Raising a 2-RDM bound without knowing the answer: two C–H σ bonds and one lone pair of the anion [CH2-]CNC

The anion C₃H₈N⁻ (SMILES [CH2-]CNC, with its heavy atoms numbered from the left). Bond lengths in Å: C1–H5, C1–H6 1.12. We keep 6 electrons in 5 localized RHF/6-31G orbitals, and freeze the other 28. Filled in the mean field: 1 = σ(C1–H5), 2 = σ(C1–H6), 3 = sp(C1). Empty: 4 = σ*(C1–H6), 5 = σ*(C1–H5).

H = Σ h_pq E_pq + ½ Σ (pq|rs)(E_pq E_rs − δ_qr E_ps), where E_pq = a_p†a_q + b_p†b_q, and a and b annihilate up and down electrons. Our bounds are for this finite model, defined by these rounded integrals, with h_pq = h_qp, (pq|rs) = (qp|rs) = (rs|pq) and all others zero. Repulsion integrals under 8 were replaced by their mean field. All energies are in millihartree.
h11 = −2547, h22 = −2536, h33 = −2193, h44 = −1826, h55 = −1811, h12 = −156, h13 = −85, h14 = −54, h15 = −323, h23 = −105, h24 = −323, h25 = −53, h34 = −14, h35 = −14, h45 = −12
(11|11) = 655, (11|22) = 379, (11|33) = 411, (11|44) = 410, (11|55) = 616, (22|22) = 649, (22|33) = 408, (22|44) = 612, (22|55) = 405, (33|33) = 556, (33|44) = 444, (33|55) = 442, (44|44) = 627, (44|55) = 444, (55|55) = 629
(12|12) = 15, (13|13) = 26, (14|14) = 21, (15|15) = 154, (23|23) = 26, (24|24) = 153, (25|25) = 20, (34|34) = 29, (35|35) = 28, (45|45) = 25
(11|12) = 20, (11|13) = 12, (11|15) = −12, (11|24) = 88, (11|25) = 32, (11|34) = −17, (11|35) = 31, (11|45) = 10, (22|12) = 20, (22|13) = −8, (22|14) = 32, (22|15) = 86, (22|23) = 14, (22|24) = −15, (22|34) = 31, (22|35) = −17, (22|45) = 10, (33|13) = 28, (33|15) = 99, (33|23) = 29, (33|24) = 99, (33|45) = −22, (44|12) = 16, (44|14) = 23, (44|15) = 105, (44|23) = 13, (44|24) = 12, (44|34) = 22, (44|35) = −10, (55|12) = 15, (55|13) = 10, (55|15) = 9, (55|24) = 105, (55|25) = 24, (55|34) = −10, (55|35) = 22
(12|14) = 15, (12|15) = 10, (12|24) = 10, (12|25) = 14, (12|45) = 14, (13|15) = 13, (13|35) = 21, (14|25) = 14, (14|45) = 20, (15|24) = 41, (23|24) = 12, (23|34) = 21, (25|45) = 19

We want a good lower bound on the energy E of the lowest singlet, and will compare with a trial state only at the end. The variational 2-RDM (two-electron reduced density matrix) lower bound, or bootstrap, is a semidefinite program. Its unknowns are the one- and two-body moments (expectation values), and it minimizes ⟨H⟩ under conditions that the true state meets. The moments that it finds, the minimizer, need not be those of any state. They can be taken real, and averaged over spin rotations. We start with the sum rules ⟨N⟩ = 6, ⟨E_pq N⟩ = 6⟨E_pq⟩ and ⟨S²⟩ = 0, and with ⟨O†O⟩ ≥ 0 for every O that removes two electrons (the P condition), adds two (Q) or moves one (G). At each step we try further conditions, going on to larger ones, up to a limit, if none gains much. We shortlist them by their results, and from that list keep the cheapest that gains at least two thirds as much as the best.

For orbital 1, say, α1 = a1†a1, β1 = b1†b1, α1′ = 1 − α1, n1 = E11, m1 = 2 − n1, S1 is its spin, and z1 and s1 project on zero and single occupation. Numbers are computed in floating point unless they are called proved. Proved bounds are rounded outwards. Unproved energies and gains can be off by 1 in their last digit, as we round them so that they add up. Working uses the printed numbers, an expectation value given without working uses the unrounded moments, and a 0 may be a small number rounded.

Step 1. P, Q and G give −8067.375. We show a few of the moments, rounded, in units of 10⁻⁵.
moment | meaning | minimizer
n4 | electrons in σ*(C1–H6) | 2011
n5 | electrons in σ*(C1–H5) | 1997
m2 | holes in σ(C1–H6) | 1907
m2n4 | holes in σ(C1–H6) times electrons in σ*(C1–H6) | 3743
m1n5 | holes in σ(C1–H5) times electrons in σ*(C1–H5) | 3737
n4n5 | electrons in σ*(C1–H6) times electrons in σ*(C1–H5) | 548
S1·S2 | spin correlation of σ(C1–H5) and σ(C1–H6) | −65
S4·S5 | spin correlation of σ*(C1–H6) and σ*(C1–H5) | −55
S2·S4 | spin correlation of σ(C1–H6) and σ*(C1–H6) | −42
E42² | a pair from σ(C1–H6) to σ*(C1–H6) | −18786
E51² | a pair from σ(C1–H5) to σ*(C1–H5) | −18769
E51E42 | electrons from σ(C1–H5) to σ*(C1–H5) and from σ(C1–H6) to σ*(C1–H6) | −5679

Erdahl's T1 condition is ⟨O†O + OO†⟩ ≥ 0 for any sum O of products of three annihilators. The three-body terms cancel. T2 is like T1, but for products of a creator followed by two annihilators. The negative eigenvalues of the whole T1 matrix, over spin orbitals, add up to −1157 in those units, with most weight on products of the orbitals 145 (12%), 245 (11%), 125 (11%) and 124 (10%). Those of T2 add up to −7684, led by 4†15 (6%), 5†24 (6%), 4†24 (5%) and 2†15 (5%).

To find the numbered tests, we scan thousands of simple inequalities at the minimizer, and pick a few that it breaks, favouring short ones with a large estimated gain.

(1) The spin of σ(C1–H5) can couple to σ*(C1–H6) only while that holds one electron, and S1·S4 is −¾ in a singlet and ¼ in a triplet. So S1·S4 ≤ ¼ s4.
⟨¼ s4 − S1·S4⟩ = ¼(80) − 39 = −19, which is impossible.

(2) This tests the amplitude for moving two electrons from σ(C1–H5) and σ*(C1–H6) to σ(C1–H6) and σ*(C1–H5) with the T2 operators u = b4†a2a4, v = b4†a1a5 and w = b5†a1a4, writing (u,v) for ⟨u†v + vu†⟩.
(u,u) = ⟨α2α4β4′ + α2′α4′β4⟩ = ⟨α4 − α2′α4 + α2′β4 − α4β4⟩ = 1006 − 950 + 922 − 965 = 13
(v,v) = ⟨α1β4′α5 + α1′β4α5′⟩ = ⟨α5 + α1′β4 − α1′α5 − β4α5⟩ = 999 + 125 − 948 − 155 = 21
(w,w) = ⟨α1α4β5′ + α1′α4′β5⟩ = ⟨α4 − α1′α4 + α1′β5 − α4β5⟩ = 1006 − 99 + 921 − 155 = 1673
(u,v) = ⟨a1†a5†a4a2⟩ = −2
(u,w) = ⟨−a2†b5†b4a1⟩ = 295
(v,w) = ⟨−a5†b5†b4a4⟩ = −256
For O = 5u − 3v − w, (O,O) = 25(13) + 9(21) + 1673 − 30(−2) − 10(295) + 6(−256) = −2239, which is impossible.

T2′ extends T2 by letting each of its two squares add its own single annihilators, on any of the same orbitals, to O. Braces limit O to some orbitals. Three sets in braces give the orbitals for each of O's three factors. Doublet or quartet limits O to that spin. We can ask that a few orbitals have a positive reduced density matrix, with only the electron numbers and spins that the other orbitals can complete. Its higher moments are new unknowns, shared with any other condition on those orbitals.
A condition's cost is its number of Lagrange multipliers: one for an equation or inequality, and r(r + 1)/2 for each spin block with r rows, which makes 1000 for P, Q and G. Its least eigenvalue is that of its matrix at the current minimizer, in the moments' units, with a row for each distinct product of operators. Its gain is the rise in the bound when we add it and solve again. A density matrix has a row for each allowed state. Higher moments are chosen to make the least eigenvalue as large as possible, even where kept conditions share them.
To search for good orbitals for a type of condition, we estimate the gains of many choices, solve with up to three of the most promising, and list the best. Other candidates may just take the orbitals of a numbered test. In all we solve with 15 conditions, and list 7.
condition | cost | least eigenvalue | gain
(2) alone | 1 | – | 0.485
quartet T2 on {1,2} | 3 | −6.4 | 0.002
(2) with any coefficients | 6 | −71 | 0.592
density matrix of {1,4} | 15 | −12 | 0.019
T1 on {1,3,5} | 37 | −26 | 0.060
T2 on {4,5}†{4}{1,2} | 46 | −45 | 0.134
T2′ on {1,4}†{1}{1,4} | 58 | −37 | 0.015
We keep (2) alone, and the bound rises to −8066.890.

Step 2. From here on we mostly pick moments that have changed a lot, or that a test below depends on.
moment | meaning | last minimizer | minimizer
m3 | holes in sp(C1) | 199 | 300
n5 | electrons in σ*(C1–H5) | 1997 | 1955
z3 | sp(C1) empty | 94 | 111
S3·S4 | spin correlation of sp(C1) and σ*(C1–H6) | −2 | −82
E51E42 | electrons from σ(C1–H5) to σ*(C1–H5) and from σ(C1–H6) to σ*(C1–H6) | −5679 | −6084

The negative eigenvalues of T1 add up to −997, led by 145 (13%), 244 (11%), 245 (11%) and 115 (10%). Those of T2 add up to −6847, led by 5†15 (7%), 4†15 (5%), 2†15 (5%) and 5†45 (5%).

(3) W = 3 S3·S4 + S2·S3 vanishes unless sp(C1) has an unpaired electron. If only orbital 4 has one too, W ≥ −9/4, and if only 2 has, W ≥ −¾. If both have, W is 1 in the quartet and −1 ± ½√7 in the doublets. So, rounding down, W ≥ −(19/8) s3.
⟨(19/8) s3 + 3 S3·S4 + S2·S3⟩ = (19/8)(79) + 3(−82) + (−3) ≈ −61, which is impossible.

(4) The spin of σ*(C1–H5) can't pair fully with σ(C1–H5) and σ*(C1–H6) at once. They have spin j ≤ 1, and its product with a spin ½ is at least −(j + 1)/2. So S5·(S1 + S4) ≥ −s5.
⟨s5 + S1·S5 + S4·S5⟩ = 80 + (−45) + (−70) = −35, which is impossible.

A triangle inequality says that the probabilities of an occupation pattern on three spin orbitals and of its opposite have a nonnegative sum.
We solve with 30 conditions, and list 12. From a long list like this one we also drop some at random, but never the best of all.
condition | cost | least eigenvalue | gain
(4) alone | 1 | – | 0.033
(2) with any coefficients | 6 | −30 | 0.107
(4) for every choice of orbitals | 30 | – | 0.033
T1 on {1,3,5} | 37 | −41 | 0.108
(3) for every choice of orbitals | 60 | – | 0.034
quartet T2 on {4,5}†{1,4,5}{2,4,5} | 78 | −86 | 0.296
density matrix of {2,3,4} | 91 | −4.4 | 0.129
T1 on {1,2,4,5} | 220 | −80 | 0.258
all triangle inequalities | 240 | −16 | 0.032
density matrices of {1,2,5}, {1,3,4} and {1,3,5} | 273 | −6.1 | 0.319
quartet T2 on {1,2,4,5} | 300 | −92 | 0.616
T2′ on {4,5}†{1,2}{4,5} | 336 | −93 | 0.332
The last addition has raised the gain of T1 on {1,3,5} from 0.060 to 0.108. We keep quartet T2 on {1,2,4,5}, and the bound rises to −8066.274.

Step 3. The unit is now 10⁻⁴.
moment | meaning | last minimizer | minimizer
m3 | holes in sp(C1) | 30 | 19
n4n5 | electrons in σ*(C1–H6) times electrons in σ*(C1–H5) | 57 | 31
S3·S4 | spin correlation of sp(C1) and σ*(C1–H6) | −8 | −1
E41² | a pair from σ(C1–H5) to σ*(C1–H6) | −129 | −150
E52² | a pair from σ(C1–H6) to σ*(C1–H5) | −232 | −133

The negative eigenvalues of T1 add up to −32, led by 344 (12%), 355 (11%), 155 (10%) and 234 (9%). Those of T2 add up to −260, led by 3†12 (8%), 1†34 (6%), 2†35 (5%) and 3†24 (5%).

(5) This tests the amplitude for moving a pair from σ(C1–H6) to σ*(C1–H6) with the T1 operators u = a3a4b4, v = a3a5b5, w = a1b1a3 and x = a2b2a3.
(u,u) = ⟨α3α4β4 + α3′α4′β4′⟩ = ⟨α3′ − α3′α4 − α3′β4 + α4β4⟩ = 87
(v,v) = ⟨α3α5β5 + α3′α5′β5′⟩ = ⟨α3′ − α3′α5 − α3′β5 + α5β5⟩ = 87
(w,w) = ⟨α1β1α3 + α1′β1′α3′⟩ = ⟨1 − α1′ − β1′ − α3′ + α1′β1′ + α1′α3′ + β1′α3′⟩ = 9895
(x,x) = ⟨α2β2α3 + α2′β2′α3′⟩ = ⟨1 − α2′ − β2′ − α3′ + α2′β2′ + α2′α3′ + β2′α3′⟩ = 9895
(u,v) = ⟨a5†b5†b4a4⟩ = 18
(u,w) = ⟨a4†b4†b1a1⟩ = −75
(u,x) = ⟨a4†b4†b2a2⟩ = −914
(v,w) = ⟨a5†b5†b1a1⟩ = −913
(v,x) = ⟨a5†b5†b2a2⟩ = −66
(w,x) = ⟨a2†b2†b1a1⟩ = 13
For O = 12u − 12v − w + x, (O,O) = 144(87) + 144(87) + 9895 + 9895 − 288(18) − 24(−75) + 24(−914) + 24(−913) − 24(−66) − 2(13) = −828, which is impossible.

We solve with 17 conditions, and list 11.
condition | cost | least eigenvalue | gain
(5) alone | 1 | – | 0.045
quartet T2 on {1,2,3} | 45 | −1.8 | 0.017
T1 on {3}{1,2,4,5}{1,2,4,5} | 157 | −2.7 | 0.048
quartet T2 on {1,2,3}†{1,3,5}{2,3,5} | 171 | −2.5 | 0.042
density matrices of {1,2,3} and {2,3,4} | 182 | −0.26 | 0.077
T2′ on {4,5}†{1,2}{4,5} | 336 | −0.07 | 0.000
density matrices of {1,2,3}, {1,3,4}, {1,3,5} and {2,3,4} | 364 | −0.29 | 0.105
T2′ on {1,2,3}†{1,3}{2,3} | 423 | −1.8 | 0.017
T2′ on {2,3,4} | 606 | −0.99 | 0.019
all of T1 | 875 | −4.5 | 0.170
quartet T2 | 1275 | −4.4 | 0.210
The last addition has cut the gain of T2′ on {4,5}†{1,2}{4,5} from 0.332 to 0.000. We keep all of T1, and the bound rises to −8066.104.

Step 4.
moment | meaning | last minimizer | minimizer
m3n4 | holes in sp(C1) times electrons in σ*(C1–H6) | 25 | 17
m3n5 | holes in sp(C1) times electrons in σ*(C1–H5) | 25 | 16
n4n5 | electrons in σ*(C1–H6) times electrons in σ*(C1–H5) | 31 | 17
E41² | a pair from σ(C1–H5) to σ*(C1–H6) | −150 | −171
E52² | a pair from σ(C1–H6) to σ*(C1–H5) | −133 | −159

The negative eigenvalues of T2 add up to −41, led by 4†24 (6%), 4†14 (5%), 5†15 (5%) and 5†25 (4%).

We solve with 5 conditions, and list 3.
condition | cost | least eigenvalue | gain
quartet T2 | 1275 | −0.92 | 0.050
T2 on {2,3,4,5}†{1,5}{1,2,4,5} | 1386 | −0.34 | 0.015
all of T2 | 9150 | −2.4 | 0.087
We keep all of T2, and the bound rises to −8066.017.

We stop here, as the conditions' gains have become small next to their total so far.

How much is still missing? The bound has risen by 1.358, while the sum of T2's negative eigenvalues, in units of 10⁻⁴, has gone from −768 to 0. But that sum can't see what T2 itself misses, so a small one doesn't mean a small gap. To know, we need an upper bound.
A configuration lists the number of electrons in each orbital. The upper bound comes from a trial state, here the lowest singlet eigenvector, at −8066.014. Its main configurations, with their weights rounded down, are 22200 98.1%, 20220 0.82%, 02202 0.82%, 11211 0.12%, 22020 0.03%, 22002 0.03%. So the gap was 1.361 and is now 0.003, with over 99% of it closed.

These four additions cost 10326. Leaving out each addition in turn would lose 0.000, 0.000, 0.000 and 0.087. So all of T1, for one, could now be dropped. For comparison, P, Q and G would leave 0.174 with all of T1 at a cost of 875, or 0.003 with all of T2′ at a cost of 10455.

For the conditions that we kept, the Lagrange multipliers write H as a constant plus terms with nonnegative expectation values (a sum-of-squares certificate, too long to print). Rounding them and the trial state, checking in exact arithmetic and rounding the result outwards proves −8066.017 ≤ E ≤ −8066.013.
Evaluating the certificate in the trial state shows where the remaining gap is, rounded so as to add up: 0.003 in all of T2. The other conditions have under 0.001 each.